Effective mass along ∇x from the ground state's density, in a hexagonal lattice with space group P6₃mc

In the infinite continuum, H = −∇² + (∇²√ρ)/√ρ has ground state √ρ, where

ρ = 1 + 0.35 C₁ + 0.15 C₂
C₁ = [sin x − sin y − sin(x − y)] cos z
C₂ = sin 2z

The coordinates are the phases of the reciprocal basis vectors, in which ∇² = ∂x² + ∂x∂y + ∂y² + 0.5∂z². For small k along ∇x the lowest band is φ|k|². Bound φ = m/m*, which is also a mean-field condensate's superfluid fraction at this density.

Bounds and percentage ranges are rounded outwards (lower limits down, upper ones up). Percentages come from the printed numbers.

For periodic u, the state √ρ exp(iκ(x + u)) has energy κ²J, where J = ⟨ρ|∇(x + u)|²⟩ is a mean over the cell. The best u is exact to order κ², so φ = min J. Subdividing the cell proves 0.04 ≤ ρ ≤ 1.96, so φ ≥ 0.04. By Cauchy–Schwarz, any conserved current also gives a lower bound. A uniform one gives φ ≥ 1/⟨1/ρ⟩ ≥ 0.82. At fixed x, ρ averages to 1, so no u(x) improves on φ ≤ 1.

Any u has a residual r = ∇·ρ∇(x + u), and correcting it would lower J by exactly ⟨r (−∇·ρ∇)⁻¹ r⟩. Replacing ρ there by its extremes puts the minimum between J − R/0.04 and J − R/1.96, where R = ⟨r (−∇²)⁻¹ r⟩. These 16 waves are needed, with −∇²f = tf:

wave | t | mean square
f₁ = cos x cos z | 1.5 | 1/4
f₂ = cos y cos z + cos(x − y) cos z | 1.5 | 1/2
f₃ = sin x | 1 | 1/2
f₄ = sin y + sin(x − y) | 1 | 1
f₅ = cos x sin z | 1.5 | 1/4
f₆ = cos y sin z + cos(x − y) sin z | 1.5 | 1/2
f₇ = sin(2x − y) + sin(x + y) | 3 | 1
f₈ = sin x cos 2z | 3 | 1/4
f₉ = sin y cos 2z + sin(x − y) cos 2z | 3 | 1/2
f₁₀ = sin 2x | 4 | 1/2
f₁₁ = sin 2y + sin(2x − 2y) | 4 | 1
f₁₂ = sin(2x − y) cos 2z + sin(x + y) cos 2z | 5 | 1/2
f₁₃ = cos x sin 3z | 5.5 | 1/4
f₁₄ = cos y sin 3z + cos(x − y) sin 3z | 5.5 | 1/2
f₁₅ = sin 2x cos 2z | 6 | 1/4
f₁₆ = sin 2y cos 2z + sin(2x − 2y) cos 2z | 6 | 1/2

∇x·∇C₁ = f₁ − 0.5 f₂ and ∇x·∇C₂ = 0. So u = 0 has r = 0.35 f₁ − 0.175 f₂ and R = 0.35²×(1/4)/1.5 + 0.175²×(1/2)/1.5 ≈ 0.030625, giving 0.234 ≤ φ ≤ 0.985, which gains nothing from below. Next vary u in f₁ and f₂.

−∇·(C₁∇f₁) = (1/8) f₄ − (3/8) f₇ + (3/8) f₉ + (1/2) f₁₀ − (5/8) f₁₂ + (3/4) f₁₅
−∇·(C₂∇f₁) = (1/4) f₅ + (5/4) f₁₃
−∇·(C₁∇f₂) = −(1/4) f₃ + (1/8) f₄ + (3/8) f₇ − (3/4) f₈ + (3/8) f₉ − (1/2) f₁₁ + (5/8) f₁₂ − (3/4) f₁₆
−∇·(C₂∇f₂) = (1/4) f₆ + (5/4) f₁₄

With coefficients c₁ and c₂, J = 1 − 0.175 c₁ + 0.175 c₂ + 0.375 c₁² + 0.75 c₂². Near its minimum, u = 0.23 f₁ − 0.12 f₂ has J ≈ 0.9694 and
r = 0.005 f₁ + 0.005 f₂ − 0.0105 f₃ − 0.0048125 f₄ − 0.008625 f₅ + 0.0045 f₆ + 0.0459375 f₇ − 0.0315 f₈ − 0.0144375 f₉ − 0.04025 f₁₀ − 0.021 f₁₁ + 0.0765625 f₁₂ − 0.043125 f₁₃ + 0.0225 f₁₄ − 0.060375 f₁₅ − 0.0315 f₁₆.
Then R ≈ 0.00219 (its largest parts being 32% from f₇, 27% from f₁₂ and 9.2% from f₁₀), so 0.914 ≤ φ ≤ 0.969. The best u has the symmetry of ∇x·∇ρ, and all such waves up to a cutoff give:

symmetrized waves in u | J ≤ | φ ≥ | φ ≤ | width/(1 − φ) | time
8 with t ≤ 1.5 | 0.970 | 0.916 | 0.969 | 157% | 1 ms
19 with t ≤ 4 | 0.969 | 0.939 | 0.968 | 86% | 5 ms
48 with t ≤ 7.5 | 0.9667 | 0.9628 | 0.9666 | 11% | 1 ms
108 with t ≤ 13.5 | 0.96644 | 0.96543 | 0.96642 | 2.9% | 6 ms
240 with t ≤ 25 | 0.96637 | 0.96620 | 0.96636 | 0.48% | 9 ms
552 with t ≤ 43.5 | 0.966348 | 0.966323 | 0.966347 | 0.071% | 34 ms

So 1.034824 ≤ m*/m ≤ 1.034851. Second order in ρ − 1 gives 1 − 0.030625, which is provably too high, by 8.9% to 9.1% of 1 − φ. Along ∇z, φ lies in [0.9536, 0.9537], so that direction is heavier.

Changing the modulation gives:

ρ | second order | certified φ
1 + 0.175 C₁ + 0.075 C₂ | 0.9923 | [0.9921, 0.9922]
1 + 0.15 C₂ | 1 | 1
1 + 0.35 C₁ | 0.9694 | [0.9666, 0.9667]